A bulk donor with uniaxial chiral spin–orbit coupling, in a Zeeman field

In effective atomic units, H = ½p² + 1.5(σ_xp_x + σ_yp_y) + ½σ_zp_z − 0.2σ_z − 1/r, with Pauli matrices σ. Enclose E, the lowest level with J_z = L_z + σ_z/2 = 1/2, in the 3D continuum.

Bounds, including intermediate ones, are rounded outwards (lower ones down, upper ones up). Gaps and percentages come from the printed numbers.

Without the attraction, H₀ has the lowest band ½p² − √((1.5p_x)² + (1.5p_y)² + (½p_z − 0.2)²). At its minimum the spin makes an angle with the field whose cosine is 0.1, and the energy is E₀ = −1.5²/2 − 0.2²/4 = −1.135.

Absorbing the coupling into a matrix gauge field costs at most (0.25 + 2.25 + 2.25)/2, so the diamagnetic inequality gives E ≥ −0.5 − 2.375 − 0.2 = −3.075. Giving 0.2p² to the attraction puts its lowest level in this sector, n = 1, at −0.5/0.4. Then the band of H₀ − 0.2p² starts at −1.5²/1.2 − 0.6·0.2²/4 = −1.881. Together, E ≥ −3.1310. From above, the trial function e^(−λr) with nℓ, m, spin = 1s, 0, ↑ has ⟨H⟩ = 0.5λ² − λ − 0.2, and λ = 1 gives E ≤ −0.7.

To prove E ≥ ε, show that H − ε has no negative eigenvalue. For a share t of the kinetic energy, write H − ε = [t(p² + λ²)/2 − 1/r] + W. The bracket is diagonal in the Sturmians, which are Coulomb functions with the common exponent λ and ⟨1/r⟩ = 1, here times i^ℓ. Its entries are tλn − 1, with n = radial nodes + ℓ + 1, so only the first few are negative. If W ≥ 0, then W ≥ WP(PWP)⁻¹PW for any projector P (Aronszajn), and with P on a few Sturmians that leaves a finite matrix. For one function φ, with w = ⟨s, Wφ⟩ on each Sturmian s, the determinant changes sign, so that one negative eigenvalue is lifted, if ⟨φ, Wφ⟩ + Σw²/(tλn − 1) < 0. Sturmians left out of a table have w = 0.

Take t = 0.33, λ = 2.2 and ε = −2.49. Then the band of H₀ − 0.165p² starts at −1.5²/1.34 − 0.67·0.2²/4 ≥ −1.68581. That is at least ε + tλ²/2 = −1.6914, so W ≥ 0. For the single Sturmian φ with nℓ, m, spin = 1s, 0, ↑,
  Wφ = [1.474/r + 0.07 + 1.5(σ_xp_x + σ_yp_y) + ½σ_zp_z − 0.2σ_z]φ.
The table has each operator's element between s and φ at λ = 1. By scaling, w is their sum with the weights 0.07/2.2 ≈ 0.031818, 1.5, 0.5 and −0.2/2.2 ≈ −0.090909, plus 1.474 for s = φ.
s (nℓ, m, spin) | overlap | σ_xp_x + σ_yp_y | σ_zp_z | σ_z | w | tλn − 1 | w²/(tλn − 1)
1s, 0, ↑ | 1 | 0 | 0 | 1 | 1.415 | −0.274 | −7.307
2s, 0, ↑ | −√2/2 | 0 | 0 | −√2/2 | 0.04178 | 0.452 | 0.0039
2p, 1, ↓ | 0 | −1 | 0 | 0 | −1.500 | 0.452 | 4.978
2p, 0, ↑ | 0 | 0 | √2/2 | 0 | 0.3536 | 0.452 | 0.2766
The last column and ⟨φ, Wφ⟩ = 1.415 add up to −0.63 < 0. That lifts the bracket's only negative entry, so E ≥ −2.49.

A mixture φ = Σ c·s does better, at t = 0.29, λ = 2 and ε = −2.19. Then the band of H₀ − 0.145p² starts at −1.5²/1.42 − 0.71·0.2²/4 ≥ −1.59161. That covers ε + tλ²/2 = −1.61. With ⟨X⟩ for ⟨s, Xφ⟩ at λ = 2,
  w = ⟨s, Wφ⟩ = 1.42·n·c + 0.19⟨1⟩ + 1.5⟨σ_xp_x + σ_yp_y⟩ + 0.5⟨σ_zp_z⟩ − 0.2⟨σ_z⟩.
s (nℓ, m, spin) | c | ⟨1⟩ | ⟨σ_xp_x + σ_yp_y⟩ | ⟨σ_zp_z⟩ | ⟨σ_z⟩ | w | tλn − 1 | w²/(tλn − 1)
1s, 0, ↑ | 10 | 5.000 | −4.000 | −0.7071 | 5.000 | 7.796 | −0.42 | −144.7
2s, 0, ↑ | 0 | −3.536 | 0 | 0 | −3.536 | 0.03536 | 0.16 | 0.0078
2p, 1, ↓ | 4 | 4.000 | −10.00 | 0 | −4.000 | −2.080 | 0.16 | 27.04
2p, 0, ↑ | −1 | −1.000 | 0 | 7.071 | −1.000 | 0.7055 | 0.16 | 3.111
3s, 0, ↑ | 0 | 0 | 2.309 | 0.4082 | 0 | 3.668 | 0.74 | 18.18
3p, 1, ↓ | 0 | −2.000 | 0 | 0 | 2.000 | −0.7800 | 0.74 | 0.8222
3p, 0, ↑ | 0 | 0.5000 | 0 | 0 | 0.5000 | −0.005000 | 0.74 | 3.4e-5
3d, 1, ↓ | 0 | 0 | 1.4142 | −4.0000 | 0 | 0.1213 | 0.74 | 0.020
3d, 0, ↑ | 0 | 0 | 3.266 | −1.155 | 0 | 4.322 | 0.74 | 25.24
Here Σ cw = 68.93 and the last column sums to −70.28. Their total is negative, so E ≥ −2.19.

Now P takes all Sturmians with n ≤ N. The upper bound is Rayleigh–Ritz's in the same shells, with its own λ, and both are checked in interval arithmetic.
N | functions | λ | t | lower | upper | gap/binding | seconds, given λ
1 | 1 | 2.2 | 0.33 | −2.49 | −0.7 | 2.0 | 0.009
2 | 4 | 2.1 | 0.28 | −2.19 | −1.80 | 0.44 | 0.009
3 | 9 | 2.1 | 0.254 | −2.079 | −1.953 | 0.14 | 0.01
5 | 25 | 2.1 | 0.24 | −2.0332 | −2.0242 | 0.010 | 0.01
7 | 49 | 2.1 | 0.24 | −2.02968 | −2.02916 | 5.8e-4 | 0.01
10 | 100 | 2.1 | 0.242 | −2.0294797 | −2.0294742 | 6.1e-6 | 0.03
14 | 196 | 2.1 | 0.24 | −2.029477680 | −2.029477666 | 1.6e-8 | 0.04
The binding energy obeys 0.894477666 ≤ E₀ − E ≤ 0.894477680, and relative gaps use its lower end. The earlier lower bounds fall short of the best upper one by 117% (diamagnetic inequality), 123% (shared kinetic energy), 51% (one-function projection) and 18% (mixture).

Perturbation theory from −1/2 adds −0.2 at first order, and −2.375 (ℓ = 1) at second order. Its total, −3.08, is below the best lower bound by 117% of the binding energy.

Keeping only the lowest angular momenta, at N = 7 and the same λ, with t searched afresh:
max ℓ | its weight in ψ at N = 14 (uncertified) | lower | upper
0 | 0.5434 | −2.47 | −0.6
1 | 0.3638 | −2.15 | −1.88
2 | 0.0674 | −2.067 | −1.985
3 | 0.0203 | −2.0376 | −2.0216
4 | 0.0039 | −2.0315 | −2.0270

The best Ritz function's moments (uncertified), with the first trial's in brackets, are ⟨1/r⟩ ≈ 1.43 (1.00), ⟨r⟩ ≈ 1.01 (1.50), ⟨σ_xp_x + σ_yp_y⟩ ≈ −1.65 (0), ⟨σ_zp_z⟩ ≈ −0.114 (0) and ⟨σ_z⟩ ≈ 0.252 (1.00).

Varying the Zeeman field:
Zeeman field | E₀ | binding at least | at most
0 | −1.125 | 0.86326 | 0.86328
0.1 | −1.1275 | 0.87903 | 0.87905
0.2 | −1.135 | 0.89447 | 0.89448
0.4 | −1.165 | 0.92392 | 0.92393
0.8 | −1.285 | 0.97322 | 0.97324

The sector's lowest level of H + gσ_z is concave in g, and its slope is the mean ⟨σ_z⟩. So the chords between lower bounds at ±g and E ≤ −2.029477666 enclose that mean.
g | lower at g | lower at −g | mean ≥ | ≤
0.06 | −2.015161643 | −2.045437574 | 0.238 | 0.266
0.006 | −2.027971714 | −2.031000087 | 0.2509 | 0.2538
0.0006 | −2.029326343 | −2.029629181 | 0.25220 | 0.25253